A parabolic quantum dot with Rashba coupling in a magnetic field

An electron in the continuum plane has H = ½π² + 18r² + (σ_xπ_y − σ_yπ_x) + σ_z, with π = p + 1.75(−y, x) for a field B = 3.5, Pauli matrices σ and ħ = m = e = 1. Enclose E, the lowest level with J = L_z + σ_z/2 = 1/2.

Bounds, including intermediate ones, are rounded outwards (lower ones down, upper ones up). Relative gaps and percentages come from the printed numbers.

The Fock–Darwin frequencies are Ω = √(36 + 3.0625) = 6.25 and Ω ± B/2 = 8 and 4.5. With n₊ and n₋ circular quanta, L_z = n₊ − n₋ and the energy is 6.25 + 8n₊ + 4.5n₋ + σ_z. The coupling raises n₊ while turning ↑ to ↓, with the squared element (1·8)²(n₊ + 1)/6.25 = 10.24(n₊ + 1), and raises n₋ while turning ↓ to ↑, with 3.24(n₋ + 1). The sector is a chain with energies aᵢ and bonds bᵢ from i to i + 1:
i | n₊, n₋, spin | aᵢ | bᵢ²
0 | 0, 0, ↑ | 7.25 | 10.24
1 | 1, 0, ↓ | 13.25 | 3.24
2 | 1, 1, ↑ | 19.75 | 20.48
3 | 2, 1, ↓ | 25.75 | 6.48
4 | 2, 2, ↑ | 32.25 | 30.72
5 | 3, 2, ↓ | 38.25 | 9.72
6 | 3, 3, ↑ | 44.75 | 40.96
7 | 4, 3, ↓ | 50.75 | 12.96

Read as a gauge field, the coupling costs 1, and the diamagnetic inequality gives H ≥ 6 − 1 − 1 = 4. Completing a square on each mode instead leaves 6.25 + 1 − 1.28 for ↑ and 6.25 − 1 − 0.72 for ↓, so H ≥ 4.53.

Cutting the chain gives upper bounds. For lower bounds, Cauchy–Schwarz trades each bond b of the tail for shifts −w and −b²/w of its two sites. If the tail then stays above ε, there are at most as many levels below ε as negative pivots dᵢ = aᵢ − ε − bᵢ²/dᵢ₊₁.

Keep 3 sites, with w alternating between 1.1 and 0.26 from b₂ on. Site 3 becomes 25.75 − 0.26 − 20.48/1.1 ≥ 6.8718, and site 4 becomes 32.25 − 1.1 − 6.48/0.26 ≥ 6.2269. Every two sites these rise by 3.2 and 0.038. At ε = 5.8227:
  d₂ = 13.9273 − 1.1 ≈ 12.8273
  d₁ = 7.4273 − 3.24/12.8273 ≈ 7.174714
  d₀ = 1.4273 − 10.24/7.174714 ≈ 0.000065
With no negative pivots, E ≥ 5.8227. The plain cut at ε = 5.8261 has
  d₂ = 13.9239
  d₁ = 7.4239 − 3.24/13.9239 ≈ 7.191207
  d₀ = 1.4239 − 10.24/7.191207 ≈ −0.000061
With one negative pivot, E ≤ 5.8261.

Keep 6 sites, with w alternating between 0.26 and 0.92 from b₅ on. Site 6 becomes 44.75 − 0.92 − 9.72/0.26 ≥ 6.445384615, and site 7 becomes 50.75 − 0.26 − 40.96/0.92 ≥ 5.968260869. Every two sites these rise by 0.038 and 1.4. At ε = 5.822945451:
  d₅ = 32.427054549 − 0.26 ≈ 32.1670545
  d₄ = 26.427054549 − 30.72/32.1670545 ≈ 25.47204016
  d₃ = 19.927054549 − 6.48/25.47204016 ≈ 19.672657965
  d₂ = 13.927054549 − 20.48/19.672657965 ≈ 12.8860157612
  d₁ = 7.427054549 − 3.24/12.8860157612 ≈ 7.17561918992
  d₀ = 1.427054549 − 10.24/7.17561918992 ≈ 0.00000000096
With no negative pivots, E ≥ 5.822945451. The plain cut at ε = 5.822945465 has
  d₅ = 32.427054535
  d₄ = 26.427054535 − 30.72/32.42705454 ≈ 25.47969745
  d₃ = 19.927054535 − 6.48/25.47969745 ≈ 19.672734404
  d₂ = 13.927054535 − 20.48/19.672734404 ≈ 12.8860197922
  d₁ = 7.427054535 − 3.24/12.8860197922 ≈ 7.17561925458
  d₀ = 1.427054535 − 10.24/7.17561925458 ≈ −0.00000000018
With one negative pivot, E ≤ 5.822945465.

In exact arithmetic, with gaps relative to the oscillator energy 6.25:
sites | first w | lower | upper | relative gap | seconds
1 | 1.5 | 5.7 | 7.3 | 0.26 | 0.03
2 | 0.26 | 5.821 | 5.864 | 0.0069 | 0.05
3 | 1.1 | 5.8227 | 5.8261 | 5.4e-4 | 0.04
4 | 0.26 | 5.822944 | 5.822989 | 7.2e-6 | 0.04
5 | 0.96 | 5.8229454 | 5.8229471 | 2.7e-7 | 0.04
6 | 0.26 | 5.822945451 | 5.822945465 | 2.2e-9 | 0.04

The eigenstate's weights on sites 0 to 5 are about 0.8313, 0.1653, 0.0032, 1.7e-4, 1.7e-6 and 5.1e-8 (uncertified). They give ⟨σ_z⟩ ≈ 0.669. Second-order perturbation theory from site 0 gives 7.25 − 10.24/6 ≈ 5.543, which is below the best lower bound by 4.5% of 6.25.

The lowest level at six values of J:
J | without the coupling | lower | upper
3/2 | 15.25 | 12.76583 | 12.76584
1/2 | 7.25 | 5.82294 | 5.82295
−1/2 | 5.25 | 4.72855 | 4.72856
−3/2 | 9.75 | 8.77995 | 8.77996
−5/2 | 14.25 | 12.87997 | 12.87998
−7/2 | 18.75 | 17.01544 | 17.01545
Of these, J = −1/2 is the lowest. Any other J has n₊ ≥ 2 or n₋ ≥ 4, so its quanta carry at least 16. Completing squares with a share 0.25 of that energy absorbs the coupling, and leaves at least 6.25 + 0.75·16 + min(1 − 1.28/0.25, −1 − 0.72/0.25) ≥ 14.130, so J = −1/2 is the ground state.